Bounds on the outer moments of Fe²⁴⁺ in its 2³P state

Fe²⁴⁺ has H = −½∇₁² − ½∇₂² − 26/r₁ − 26/r₂ + 1/r₁₂, in atomic units, in the continuum, with a fixed nucleus. ψ is its lowest ³P state of odd parity, 2³P. Enclose ⟨r₁³ + r₂³⟩ and ⟨r₁⁴ + r₂⁴⟩, using Hylleraas trial functions φ: exponentials times polynomials in r₁, r₂ and r₁₂, integrated in interval arithmetic. Bounds are rounded outwards. Widths are taken from the printed bounds; other table entries, intermediate steps and diagnostics use unrounded values.

Temple's L and the floor β are rounded down. The table's values of τ are rounded up.

Dropping the repulsion lowers every level, so the second ³P level of Fe²⁴⁺ is above the bare 1s3p energy, β = −338(1 + 1/9) = −3380/9 ≈ −375.56. The 286-term function has the energy U = −416.704730080 and variance 8.61×10⁻⁵, so Temple gives L = U − 8.61×10⁻⁵/41.15 ≈ −416.70473218.

φ = z₂ exp(−26r₁ − 12.5r₂) − (1 ↔ 2) has E ≈ −416.687538, so by Eckart its angle to the 2³P state has tan θ ≤ τ = √((E − L)/(β − E)) = √(0.017194/41.132) ≈ 0.02045. Expanding ⟨ψ|A|φ⟩ about either state shows that their means differ by at most τ(Δ + Δ_ψ), with Δ and Δ_ψ the standard deviations of A in φ and ψ. For A ≥ 0, Cauchy–Schwarz also gives Weinhold's ⟨A⟩ ≥ (a − τΔ)²/(a(1 + τ²)). The gap limits Δ_ψ: Aψ holds the excitation energy ½⟨|∇A|²⟩, so Δ_ψ² ≤ ⟨|∇A|²⟩/(2(β − U)). That needs higher moments m_n = ⟨r₁ⁿ⟩. Since H ≥ −338 − 26/r₁, the same identity for r₁^(n/2) gives I m_n ≤ 26m_(n−1) + n²m_(n−2)/8, with the ionization energy I ≥ 78.70. From the largest function's m₁ ≤ 0.1281 and m₂ ≤ 0.02584, m₃ ≤ (26×0.02584 + (9/8)×0.1281)/78.70 ≈ 0.0104, m₄ ≤ (26×0.0104 + 2×0.02584)/78.70 ≈ 0.00410, m₅ ≤ (26×0.00410 + (25/8)×0.0104)/78.70 ≈ 0.00177 and m₆ ≤ (26×0.00177 + (9/2)×0.00410)/78.70 ≈ 0.000820.

For A = r₁³ + r₂³, φ's direct term is 0.01387 and its exchange term 0, so the mean is a ≈ 0.01387, with Δ = 0.02096. Here ⟨|∇A|²⟩ = 18m₄, so Δ_ψ² ≤ 9×0.00410/41.15, and ⟨A⟩ ≤ 0.01387 + 0.02045×(0.02096 + 0.02995) ≈ 0.0150. From below, ⟨A⟩ ≥ (0.01387 − 0.02045×0.02096)²/(0.01387×1.0004) > 0.01301.

For A = r₁⁴ + r₂⁴, φ's direct term is 0.004350 and its exchange term 0, so the mean is a ≈ 0.004350, with Δ = 0.01060. Here ⟨|∇A|²⟩ = 32m₆, so Δ_ψ² ≤ 16×0.000820/41.15, and ⟨A⟩ ≤ 0.004350 + 0.02045×(0.01060 + 0.01786) ≈ 0.00494. From below, ⟨A⟩ ≥ (0.004350 − 0.02045×0.01060)²/(0.004350×1.0004) ≈ 0.003925.

Each row takes the same L, and all terms up to a total degree, with the exponents (26, 12.5) from degree 1 and (28.5, 15.5) from degree 6. The coefficients minimize E, but at degree 1 they are then rounded to two digits:
degree | terms | seconds | E − L | τ | ⟨r₁³ + r₂³⟩ in φ | in ψ | ⟨r₁⁴ + r₂⁴⟩ in φ | in ψ
0 | 1 | 0.63 (mostly shared set-up) | 0.0172 | 0.0205 | 0.01387 | [0.0130, 0.0150] | 0.004350 | [0.00392, 0.00494]
1 | 4 | 0.13 | 0.00233 | 0.00753 | 0.01347 | [0.01316, 0.01385] | 0.004180 | [0.00402, 0.00440]
2 | 10 | 0.22 | 0.000396 | 0.00311 | 0.01356 | [0.01343, 0.01373] | 0.004232 | [0.00416, 0.00432]
3 | 20 | 0.28 | 7.23×10⁻⁵ | 0.00133 | 0.01355 | [0.01349, 0.01362] | 0.004219 | [0.004191, 0.004257]
4 | 35 | 0.57 | 1.72×10⁻⁵ | 0.000646 | 0.013550 | [0.013523, 0.013583] | 0.0042208 | [0.004207, 0.004240]
6 | 84 | 2.6 | 2.39×10⁻⁶ | 0.000242 | 0.013550 | [0.013540, 0.013563] | 0.0042207 | [0.004215, 0.004228]
8 | 165 | 7.7 | 2.13×10⁻⁶ | 0.000228 | 0.013550 | [0.013540, 0.013562] | 0.0042207 | [0.004216, 0.004228]
10 | 286 | 23 | 2.09×10⁻⁶ | 0.000226 | 0.013550 | [0.013540, 0.013562] | 0.0042207 | [0.004216, 0.004228]

The last intervals are 0.16% and 0.28% of their middles wide. From degree 6 on, most of E − L is Temple's own gap U − L, so that only a better L would help much. The largest function's spreads are 0.0205 and 0.0103, against the bounds on Δ_ψ of 0.0300 and 0.0179. What follows uses the last row. The recursion alone overshoots m₃ about 1.5-fold and m₄ 1.9-fold, but it only enters under a square root and multiplied by τ.